Magnetization curves of an Ising model on the breathing pyrochlore lattice, with J₁, J₂ and J₄′

The infinite breathing pyrochlore lattice has sites (0,0,0), (2,2,0), (2,0,2), (0,2,2), repeated with periods (5,5,0), (5,0,5) and (0,5,5), with metric R² = x² + y² + z². Each site has a spin σ = ±1, and H = Σ J σᵢσⱼ, counting each pair once, with couplings labelled by symmetry class.

class | R² | example | pairs per site
1 | 8 | (0,0,0) to (2,2,0) | 3/2
2 | 18 | (−3,−3,0) to (0,0,0) | 3/2
4′ | 50 | (0,0,0) to (5,5,0) | 3

Bound the least energy per site E₀ at each magnetization M from 0 to 1/4, for (J₁, J₂, J₄′) = (4, 1, 3).

With spatial averages M = ⟨σ⟩ and C = ⟨σᵢσⱼ⟩, the energy per site is E = (3/2)J₁C₁ + (3/2)J₂C₂ + 3J₄′C₄′. An inequality that holds in every state of a small cluster can be averaged over all the cluster's symmetry images. That makes it a linear constraint on these moments in any configuration, periodic or not. Below, a, b, c, … are the values on a cluster's sites, in order, and brackets give the classes of their pairs. Coexisting domains of two structures attain the chord between their points (M, E). Kanamori's method proves a chord to be E₀ by writing E minus the chord as a sum of nonnegative terms.

For (4, 1, 3), E = 6C₁ + (3/2)C₂ + 9C₄′. A search of periodic cells suggests these structures, with moments (M, C₁, C₂, C₄′):
I: σ = −1 only at (−3,−3,0), (0,0,0), (−8,2,0), (−5,5,0), (2,0,2), (0,2,2), (7,5,2), (5,7,2), (0,−5,5), (2,−3,5), (−5,0,5), (−3,2,5), (0,−3,7), (−3,0,7), (5,2,7), (2,5,7), with periods (10,10,0), (10,0,10), (0,10,10) (32-site cell); (0, 0, 0, −1); E = −9
II: σ = −1 only at (−3,0,−3), (2,5,−3), (−3,−3,0), (0,0,0), (−8,2,0), (−5,5,0), (−8,0,2), (0,2,2), (−3,5,2), (5,7,2), (0,−5,5), (2,−3,5), (−5,0,5), (−3,2,5), (5,2,7), with periods (10,10,0), (10,0,10), (0,10,10) (32-site cell); (1/16, −1/8, 1/8, −7/8); E = −135/16
III: σ = −1 only at (2,5,−3), (0,0,0), (−5,5,0), (−3,7,0), (−8,0,2), (0,2,2), (5,7,2), (0,−5,5), (−5,0,5), (7,2,5), (2,7,5), (5,2,7), with periods (10,10,0), (10,0,10), (0,10,10) (32-site cell); (1/4, −1/6, 1/6, −1/2); E = −21/4

On the pair a (0,0,0), b (5,5,0) [in class 4′], L₁ = ⟨(1−a)(1−b)⟩ = 1 − 2M + C₄′ ≥ 0.
On the 4-site cluster a (5,2,−3), b (5,5,0), c (0,0,0), d (0,2,2) [cd in class 1; ab in 2; bc, da in 4′], one of a = b, b ≠ c, c ≠ d, d ≠ a must fail. Their failure rates obey (1 − C₂)/2 + 2(1 + C₄′)/2 + (1 + C₁)/2 ≥ 1, or L₂ = 2 + C₁ − C₂ + 2C₄′ ≥ 0.
On a (−5,−5,0), b (−3,−3,0), c (0,0,0), d (2,2,0), e (−5,0,5), f (−3,2,5), add these lines, whose means follow the arrows:
  −(a + b + c + d) → −4M
  ab + cd + ef → 3C₁
  bc → C₂
  ac + ae + bd + df → 4C₄′
Over 2⁶ states the least sum is −4, so L₃ = 4 − 4M + 3C₁ + C₂ + 4C₄′ ≥ 0.
Chord I–II is exact, as E − (9M − 9) = (3/4)L₁ + (3/8)L₂ + (15/8)L₃ ≥ 0.
On a (0,−5,−5), b (2,−3,−5), c (5,−8,−3), d (2,−5,−3), e (0,−3,−3), f (−3,0,−3), g (5,−5,0), k (7,−3,0), l (0,0,0), m (2,2,0), o (7,−5,2), p (5,−3,2), r (2,0,2), s (0,2,2), t (5,0,5), add:
  −6(a + c + d + e + f + g + l + o + p + r + s + t) → −72M
  3(ad + ae + de + go + gp + lr + ls + op + rs) → 27C₁
  3(dg + el + pr) + 2(cd + cg + ef + fl + pt + rt) → 21C₂
  4(ag + al + ce + cp + df + do + es + fr + gt + lt + or + ps) → 48C₄′
  2(ac + af + co + fs + ot + st) − (bc + bf + ck + dl + dp + eg + er + fm + gr + kt + lp + mt) → 0, in a further class 3, with R² = 38
  ak + am + bo + bs + ks + mo − (ap + ar + ds + eo + gs + lo) → 0, in a further class 7, with R² = 78
Over 2¹⁵ states the least sum is −48, so L₄ = 16 − 24M + 9C₁ + 7C₂ + 16C₄′ ≥ 0.
On a (0,−5,−5), b (2,−3,−5), c (5,0,−5), d (7,2,−5), e (2,−5,−3), f (0,−3,−3), g (7,0,−3), k (5,2,−3), l (5,−5,0), m (7,−3,0), o (0,0,0), p (2,2,0), r (7,−5,2), s (5,−3,2), t (2,0,2), u (0,2,2), add:
  −4(b + c + e + f + g + k + l + m + o + p + s + t) − 6(a + d + r + u) → −72M
  3(ab + ae + af + be + bf + cd + cg + ck + dg + dk + ef + gk + lm + lr + ls + mr + ms + op + ot + ou + pt + pu + rs + tu) → 72C₁
  2(bc + el + fo + gm + kp + st) → 12C₂
  3(ac + al + ao + bd + dm + dp + er + fu + gr + ku + rt + su) → 36C₄′
Over 2¹⁶ states the least sum is −48, so L₅ = 4 − 6M + 6C₁ + C₂ + 3C₄′ ≥ 0.
On the sites of L₅, add:
  −5(b + c + e + f + g + k + l + m + o + p + s + t) − 9(a + d + r + u) → −96M
  4(ab + ae + af + be + bf + cd + cg + ck + dg + dk + ef + gk + lm + lr + ls + mr + ms + op + ot + ou + pt + pu + rs + tu) → 96C₁
  2(bc + el + fo + gm + kp + st) → 12C₂
  5(ac + al + ao + bd + dm + dp + er + fu + gr + ku + rt + su) → 60C₄′
Over 2¹⁶ states the least sum is −72, so L₆ = 6 − 8M + 8C₁ + C₂ + 5C₄′ ≥ 0.
Chord II–III is not proved: E − (17M − 805/82) = (391/82)L₁ + (4/41)L₄ + (29/41)L₅ + (9/82)L₆ ≥ 0 falls 13/41 short, at moments (7/41, −7/41, 1/41, −27/41) for which no structure was found.

So in a field, with energy E − hM, M = 0 for 0 < h < 9. This leaves out the structures next to an unproved chord. A linear program at fixed M also bounds E₀, starting from the range that the one-site moment leaves each term alone (Fréchet's inequalities). The table gives its bound at the M of I, II and III as larger clusters are admitted, and the worst gap there, relative to the 9 by which I beats a random arrangement with the same M, which has E = 0.

M | 0 | 1/16 | 1/4 | gap
each term alone (Fréchet) | −33/2 | −231/16 | −33/4 | 83%
plus L on ≤ 4 sites | −33/2 | −231/16 | −33/4 | 83%
plus L on ≤ 6 sites | −9 | −135/16 | −27/4 | 17%
plus L on ≤ 15 sites | −9 | −135/16 | −27/4 | 17%
plus L on ≤ 16 sites | −9 | −135/16 | −61/11 | 3.3%

The searches whose results were kept took 2 s.